The ground-state spin of Fe₇ as a triangulated polyhedron with 7 vertices

All 7 sites are Fe³⁺ (s = 5/2). H = Σ J Sᵢ·Sⱼ over 15 bonds (model values, cm⁻¹):
J = 20 on 1–2, 2–3, 2–6, 2–7, 3–4, 4–5, 4–6, 4–7, 6–7
J = 10 on 1–6, 1–7, 3–6, 3–7, 5–6, 5–7
Without diagonalizing, which total spin from 1/2 to 35/2 has the least energy E(S)? M is the total Sᶻ.

Bounds, including those in the coupled state's steps, are rounded outwards (lower ones down, upper ones up) unless marked “about”. Differences and the percentage come from the printed bounds.

Lieb–Mattis fails on the loop 1–2–6–1, with its 3 antiferromagnetic bonds. A best collinear state turns 2, 4, 6 down and frustrates 1–7, 2–6, 3–7, 4–6, 5–7, for an energy −1500 + 2×437.5 = −625 and |M| = 5/2.

S(A) sums the spins on the sites A, and a ⊗ b → c gives the sizes of two spins and of their sum. In a coupled state Sᵢ acts as gᵢS(A) (projection theorem), with g = 1 at first. Joining A to B adds the energy K times the product S(A)·S(B), where K = Σ J gᵢgⱼ over the bonds between them:
  Align S(3,5) to 5: g = 1/2.
  S₆ with S₇, 5/2 ⊗ 5/2 → 1: product (2 − 8.75 − 8.75)/2 = −7.75, K = 20, energy −155; g scales by 1/2 and 1/2.
  S(3,5) with S(6,7), 5 ⊗ 1 → 6: product (42 − 30 − 2)/2 = 5, K = 4×10×(1/2)×(1/2) = 10, energy 50; g scales by (30 + 5)/42 = 5/6 and 1/6.
  S(3,5,6,7) with S₄, 6 ⊗ 5/2 → 7/2: product (15.75 − 42 − 8.75)/2 = −17.5, K = 2×20×(5/12) + 2×20×(1/12) = 20, energy −350; g scales by (42 − 17.5)/15.75 = 14/9 and −5/9.
  S₁ with S(3…7), 5/2 ⊗ 7/2 → 6: product (42 − 8.75 − 15.75)/2 = 8.75, K = 2×10×(7/54) = 70/27, energy 1225/54; g scales by (8.75 + 8.75)/42 = 5/12 and 7/12.
  S(1,3…7) with S₂, 6 ⊗ 5/2 → 7/2: product (15.75 − 42 − 8.75)/2 = −17.5, K = 20×(5/12) + 20×(245/648) + 2×20×(49/648) = 3065/162, energy < −331.0956.
So min E ≤ −155 + 50 − 350 + 1225/54 − 331.0956 < −763.41, with S = 7/2. A matrix-product state certifies E(7/2) ≤ −773.71. Any sector with a lower bound above that is out.

Split H − 111M into solvable pieces, whose minima add up to a lower bound. M′ is a piece's own M:
  7 S₂·S(1,3) − 30.5M′ is least at 5/2 ⊗ 5 → 7/2: 7×(−11.5) − 30.5×(7/2) = −187.25; likewise S₄·S(3,5)
  1.5 S(1,2,6)² − 10.5M′ is least at spin 5/2: 1.5×8.75 − 10.5×(5/2) = −13.125; likewise S(1,2,7)², S(4,5,6)² and S(4,5,7)²
  2.5 S(2,3,6)² − 11.5M′ is least at spin 3/2: 2.5×3.75 − 11.5×(3/2) = −7.875; likewise S(2,3,7)², S(3,4,6)² and S(3,4,7)²
  1.5 S(2,6,7)² − 4.5M′ is least at spin 1/2: 1.5×0.75 − 4.5×(1/2) = −1.125; likewise S(4,6,7)²
  3.5 S(1,2,6,7)² − 28M′ is least at spin 3: 3.5×12 − 28×3 = −42; likewise S(4,5,6,7)²
  S(2,4)·S(3,6) − 2M′ is least at 5 ⊗ 5 → 1: −29 − 2×1 = −31; likewise S(2,4)·S(3,7)
  S(2,4)·S(3,6,7) is least at 5 ⊗ 15/2 → 5/2: −42.5
Bonds in several pieces get their full J: 2×7 + 2×3 = 20 on 1–2, 6–7; 7 + 3 = 10 on 1–6; 7 + 2×5 + 3×1 = 20 on 2–3; 7 + 5 + 2×3 + 2×1 = 20 on 2–6; 2×5 = 10 on 3–6 (and bonds equivalent by symmetry). The pieces' fields total 30.5 + 28 + 2×10.5 = 79.5 on 1, 5; 30.5 + 28 + 2×11.5 + 2×10.5 + 4.5 + 2×2 = 111 on 2, 4; 2×30.5 + 4×11.5 + 2×2 = 111 on 3; 2×28 + 2×11.5 + 2×10.5 + 2×4.5 + 2 = 111 on 6, 7. The field missing on single spins costs at most 2×31.5×(5/2) = 157.5. Subtract the squares' s(s+1) terms, 743.75. The sum is −2×187.25 − 4×13.125 − 4×7.875 − 2×1.125 − 2×42 − 2×31 − 42.5 − 157.5 − 743.75 = −1550.5, so at M = S, E(S) ≥ −1550.5 + 111S. That reaches −773.71 at S ≈ 7.00, and excludes S ≥ 15/2.

A moment bound minimizes ⟨H⟩ requiring only ⟨O†O⟩ ≥ 0 for spin polynomials O of a given degree (at degree 3, scalars and vectors on connected sites), and that S² acts as S(S+1) in the moments used. Optimality adds two facts about a sector's lowest state: ⟨[H, Sᵢ·Sⱼ×Sₖ]⟩ = 0, and ⟨[O, [H, O]]⟩ ≥ 0 for O = Σ c Sᵢ·Sⱼ. Certified bounds on E(S) (costs are for S = 7/2), with a dash where one wasn't run:
S | multiplets | degree 1 (10 moments, <0.1 s) ≥ | degree 2 (95, <0.1 s) ≥ | + optimality (95, <0.1 s) ≥ | + degree 3 (535, 1 s) ≥ | trial ≤
1/2 | 1050 | −797.06 | −707.35 | – | – | –
3/2 | 1974 | −836.60 | −737.15 | – | – | –
5/2 | 2666 | −875.01 | −765.45 | −765.25 | −764.77 | −764.73
7/2 | 3060 | −894.69 | −774.77 | −774.45 | −773.73 | −773.71
9/2 | 3150 | −893.99 | −763.23 | −762.87 | −762.17 | −762.15
11/2 | 2975 | −873.10 | −730.86 | – | – | –
13/2 | 2604 | −832.11 | −677.74 | – | – | –
The spins not listed are already excluded.

Degree 1 removes none; degree 2 removes S = 1/2, 3/2, 5/2, 9/2, 11/2 and 13/2. E(7/2) is enclosed to 0.02 cm⁻¹ (0.0026% of 773.71). So the ground state has S = 7/2, and not the collinear 5/2. The lowest level of another spin lies between −764.77 + 773.71 = 8.94 and −764.73 + 773.73 = 9 cm⁻¹ higher. In H − hM, no higher spin crosses before h = −762.17 + 773.71 = 11.54 cm⁻¹, about 12 T at g = 2 (0.9337 cm⁻¹ per tesla).

Uncertified mean ⟨Sᶻᵢ⟩ at M = S = 7/2 in the last relaxation (trial state in brackets): 2.20 (2.20) on {1,5}, −1.84 (−1.84) on {2,4}, 2.04 (2.04) on {3}, 0.37 (0.37) on {6,7}.